Counting the bound states of a sech-type well on the line

(a) A particle on the line has H = −d²/dx² + V with V = −10 sech²x − 8 sech⁴x + 2 sech⁶x (ħ²/2m = 1). How many levels E₀ < E₁ < … lie below the continuum among even states? Also enclose the highest of them.
(b) As in (a), with V = −10 sech²x − 8 sech⁴x + 6 sech⁶x.
(c) As in (a), with V = −10 sech²x − 8 sech⁴x + 10 sech⁶x.

Bounds are rounded outwards (lower ones down, upper ones up). Gaps and percentages come from the rounded numbers as printed.

(a) All levels below are those among even states. Put y = sech²x ∈ (0, 1], so that y′ = −2y tanh x, tanh²x = 1 − y and V = −10y − 8y² + 2y³. The continuum starts at 0, which is also the min–max value of any level that doesn't exist.

The Pöschl–Teller potential V₀ = −20y has levels eₙ = −(4 − 2n)² for n < 2, and a continuum from 0. Since
  V − V₀ = 10y − 8y² + 2y³ = 2y(y − 2)² + 2y ≥ 0
min–max gives E₂ ≥ 0. So there are at most two levels among even states.

Take φ = (sech x)^(3/2) and the orthogonal χ = (y − 3/4)φ. Matrix elements are taken as (g, Hh) = ∫(g′h′ + Vgh). Averaging over the normalized φ², ⟨yⁿ⁺¹⟩/⟨yⁿ⟩ = (2n + 3)/(2(n + 2)), so ⟨y⟩ = 3/4, ⟨y²⟩ = 5/8, ⟨y³⟩ = 35/64, ⟨y⁴⟩ = 63/128 and ⟨y⁵⟩ = 231/512. Then
  (φ, Hφ) = ⟨9/4 − 49y/4 − 8y² + 2y³⟩ = 9/4 − 147/16 − 5 + 35/32 = −347/32
  (φ, Hχ) = ⟨−27/16 + 231y/16 − 37y²/4 − 19y³/2 + 2y⁴⟩ = −27/16 + 693/64 − 185/32 − 665/128 + 63/64 = −109/128
  (χ, Hχ) = ⟨81/64 − 945y/64 + 245y²/8 − 73y³/8 − 11y⁴ + 2y⁵⟩ = 81/64 − 2835/256 + 1225/64 − 2555/512 − 693/128 + 231/256 = −87/512
  ‖χ‖² = ⟨9/16 − 3y/2 + y²⟩ = 9/16 − 9/8 + 5/8 = 1/16
The Ritz values solve (E + 347/32)(E + 87/32) = 11881/1024, so E₀ ≤ −217/32 − √((65/16)² + 11881/1024) < −12.082 and E₁ ≤ −217/32 + √((65/16)² + 11881/1024) < −1.479. That is below 0, so the count among even states is exactly two.

The Pöschl–Teller potential V₀ = −4161y/256 has levels eₙ = −(57/16 − 2n)² for n < 57/32, and a continuum from 0. Since
  V − V₀ = 1601y/256 − 8y² + 2y³ = y(1 − y)(6 − 2y) + 65y/256 ≥ 0
min–max gives E₁ ≥ −625/256.

So −2.442 ≤ E₁ ≤ −1.479, a gap of 64% of its binding energy. Numerically (uncertified) E₁ ≈ −1.4938. On the same scale the lower bound misses it by 63%, and the upper by 0.99%.

(b) Put y = sech²x ∈ (0, 1], so that y′ = −2y tanh x, tanh²x = 1 − y and V = −10y − 8y² + 6y³.

The Pöschl–Teller potential V₀ = −20y has levels eₙ = −(4 − 2n)² for n < 2, and a continuum from 0. Since
  V − V₀ = 10y − 8y² + 6y³ = 6y(y − 2/3)² + 22y/3 ≥ 0
min–max gives E₂ ≥ 0. So there are at most two levels among even states.

Take φ = sech x and the orthogonal χ = (y − 2/3)φ. Averaging over the normalized φ², ⟨yⁿ⁺¹⟩/⟨yⁿ⟩ = 2(n + 1)/(2n + 3), so ⟨y⟩ = 2/3, ⟨y²⟩ = 8/15, ⟨y³⟩ = 16/35, ⟨y⁴⟩ = 128/315 and ⟨y⁵⟩ = 256/693. Then
  (φ, Hφ) = ⟨1 − 11y − 8y² + 6y³⟩ = 1 − 22/3 − 64/15 + 96/35 = −55/7
  (φ, Hχ) = ⟨−2/3 + 31y/3 − 23y²/3 − 12y³ + 6y⁴⟩ = −2/3 + 62/9 − 184/45 − 192/35 + 256/105 = −32/35
  (χ, Hχ) = ⟨4/9 − 80y/9 + 205y²/9 − 17y³/3 − 16y⁴ + 6y⁵⟩ = 4/9 − 160/27 + 328/27 − 272/105 − 2048/315 + 512/231 = −724/3465
  ‖χ‖² = ⟨4/9 − 4y/3 + y²⟩ = 4/9 − 8/9 + 8/15 = 4/45
The Ritz values solve (E + 55/7)(E + 181/77) = 2304/245, so E₀ ≤ −393/77 − √((212/77)² + 2304/245) < −9.2251 and E₁ ≤ −393/77 + √((212/77)² + 2304/245) < −0.9826. That is below 0, so the count among even states is exactly two.

The Pöschl–Teller potential V₀ = −1271y/100 has levels eₙ = −(31/10 − 2n)² for n < 31/20, and a continuum from 0. Since
  V − V₀ = 271y/100 − 8y² + 6y³ = 6y(y − 2/3)² + 13y/300 ≥ 0
min–max gives E₁ ≥ −121/100.

So −1.2100 ≤ E₁ ≤ −0.9826, a gap of 23% of its binding energy. Numerically (uncertified) E₁ ≈ −0.98552. On the same scale the lower bound misses it by 23%, and the upper by 0.30%.

(c) Put y = sech²x ∈ (0, 1], so that y′ = −2y tanh x, tanh²x = 1 − y and V = −10y − 8y² + 10y³.

The Pöschl–Teller potential V₀ = −20y has levels eₙ = −(4 − 2n)² for n < 2, and a continuum from 0. Since
  V − V₀ = 10y − 8y² + 10y³ = 10y(y − 2/5)² + 42y/5 ≥ 0
min–max gives E₂ ≥ 0. So there are at most two levels among even states.

Take φ = (sech x)^(2/3) and the orthogonal χ = (y − 4/7)φ. Averaging over the normalized φ², ⟨yⁿ⁺¹⟩/⟨yⁿ⟩ = 2(3n + 2)/(6n + 7), so ⟨y⟩ = 4/7, ⟨y²⟩ = 40/91, ⟨y³⟩ = 640/1729, ⟨y⁴⟩ = 2816/8645 and ⟨y⁵⟩ = 11264/38285. Then
  (φ, Hφ) = ⟨4/9 − 94y/9 − 8y² + 10y³⟩ = 4/9 − 376/63 − 320/91 + 6400/1729 = −3956/741
  (φ, Hχ) = ⟨−16/63 + 488y/63 − 454y²/63 − 96y³/7 + 10y⁴⟩ = −16/63 + 1952/441 − 18160/5733 − 61440/12103 + 5632/1729 = −1408/1729
  (χ, Hχ) = ⟨64/441 − 800y/147 + 880y²/49 − 2074y³/441 − 136y⁴/7 + 10y⁵⟩ = 64/441 − 3200/1029 + 35200/4459 − 1327360/762489 − 382976/60515 + 22528/7657 = −371136/1875965
  ‖χ‖² = ⟨16/49 − 8y/7 + y²⟩ = 16/49 − 32/49 + 40/91 = 72/637
The Ritz values solve (E + 3956/741)(E + 15464/8835) = 247808/42237, so E₀ ≤ −135702/38285 − √((10846/6045)² + 247808/42237) < −6.558 and E₁ ≤ −135702/38285 + √((10846/6045)² + 247808/42237) < −0.530. That is below 0, so the count among even states is exactly two.

The Pöschl–Teller potential V₀ = −1131y/100 has levels eₙ = −(29/10 − 2n)² for n < 29/20, and a continuum from 0. Since
  V − V₀ + 3/20 = 3/20 + 131y/100 − 8y² + 10y³ = 10y(y − 9/20)² + (y − 3/8)² + 3/320 + 7y/200 ≥ 0
min–max gives E₁ ≥ −81/100 − 3/20 = −24/25.

So −0.960 ≤ E₁ ≤ −0.530, a gap of 80% of its binding energy. Numerically (uncertified) E₁ ≈ −0.5372. On the same scale the lower bound misses it by 79%, and the upper by 1.3%.